The best order of 6 unequal ions in a linear harmonic trap

6 classical particles move on the x axis: 4 of kind A (charge q = 1, trap energy 0.5x² + 0.1x) and 2 of kind B (charge q = 1, trap energy 0.5x² − 0.1x). A pair at distance r adds qq′/r. Find the order in the ground state, and enclose its energy E₀.

Bounds, including the cost of other orders, are rounded outwards (lower ones down, upper ones up), and the closest rival's energy down and its slack up. Percentages come from the printed bounds.

In a fixed order each pair energy is convex in x′ − x, so it lies above its tangent at trial positions, a constant force qq′/r². The particles then decouple. With G the net force on one from the others and the linear term, minimizing kx²/2 − Gx, where k = q, gives E ≥ E_trial − Σ (kx − G)²/(2k) for that whole order. Take AAAABB at −2.08, −1.19, −0.42, 0.33, 1.13, 2.02. For each later particle, a row gives the distance, the pair energy and the force on that particle.
A₁ | 0.89, 1.1236, 1.262 | 1.66, 0.60241, 0.363 | 2.41, 0.41494, 0.172 | 3.21, 0.31153, 0.097 | 4.1, 0.2439, 0.059
A₂ | 0.77, 1.2987, 1.687 | 1.52, 0.65789, 0.433 | 2.32, 0.43103, 0.186 | 3.21, 0.31153, 0.097
A₃ | 0.75, 1.33333, 1.778 | 1.55, 0.64516, 0.416 | 2.44, 0.40984, 0.168
A₄ | 0.8, 1.25, 1.563 | 1.69, 0.59172, 0.35
B₅ | 0.89, 1.1236, 1.262
particle | G | kx | slack
A₁ | −2.053 | −2.08 | 0.00036
A₂ | −1.241 | −1.19 | 0.0013
A₃ | −0.412 | −0.42 | 3.2×10⁻⁵
A₄ | 0.37 | 0.33 | 0.00080
B₅ | 1.1 | 1.13 | 0.00045
B₆ | 2.036 | 2.02 | 0.00013
The rows' pair energies sum to 2.69638 + 2.69915 + 2.38833 + 1.84172 + 1.1236, and the trap adds 5.04155. The minimum for AAAABB is therefore in [15.7876, 15.7908].

trial for AAAABB | lower | upper | gap/E₀
equal spacing 0.8 from −2, matched to the equilibrium | 15.43 | 15.84 | 2.6%
equilibrium rounded to 0.1 | 15.63 | 15.81 | 1.1%
equilibrium rounded to 0.01 | 15.7876 | 15.7908 | 0.020%
equilibrium rounded to 0.001 | 15.790430 | 15.790460 | 0.00019%

The closest rival, AAABAB, taken at −2.07, −1.19, −0.41, 0.35, 1.11, 2.01, has the unbalanced forces −0.014, 0.029, −0.018, −0.02, 0.007, 0.016, so it can't go below its energy less its slack, 15.946 − 0.002 = 15.944. Certifying all 15 orders at their equilibria, in interval arithmetic, took 0.02 s.
rank | order | spacings | E, at least
1 | AAAABB | 0.88, 0.77, 0.75, 0.80, 0.89 | 15.790457
2 | AAABAB | 0.88, 0.78, 0.76, 0.76, 0.90 | 15.946
3 | AABAAB | 0.89, 0.78, 0.73, 0.77, 0.91 | 16.095
4 | AAABBA | 0.88, 0.78, 0.76, 0.77, 0.86 | 16.121
5 | ABAAAB | 0.89, 0.75, 0.74, 0.77, 0.91 | 16.248
6 | AABABA | 0.89, 0.78, 0.73, 0.78, 0.86 | 16.271
7 | BAAAAB | 0.85, 0.76, 0.74, 0.77, 0.91 | 16.422
8 | AABBAA | 0.89, 0.79, 0.74, 0.75, 0.86 | 16.423
9 | ABAABA | 0.89, 0.75, 0.74, 0.78, 0.86 | 16.425
10 | ABABAA | 0.90, 0.75, 0.75, 0.75, 0.87 | 16.577
11 | BAAABA | 0.85, 0.76, 0.74, 0.78, 0.86 | 16.599
12 | ABBAAA | 0.90, 0.76, 0.72, 0.76, 0.87 | 16.724
13 | BAABAA | 0.85, 0.76, 0.75, 0.75, 0.87 | 16.752
14 | BABAAA | 0.85, 0.77, 0.72, 0.76, 0.87 | 16.89
15 | BBAAAA | 0.86, 0.74, 0.73, 0.76, 0.87 | 17.05
The first equilibrium's energy is at most 15.790458. So 15.790457 ≤ E₀ ≤ 15.790458, and the ground state is AAAABB. Any other order costs at least 0.15 more, about 0.95% of E₀.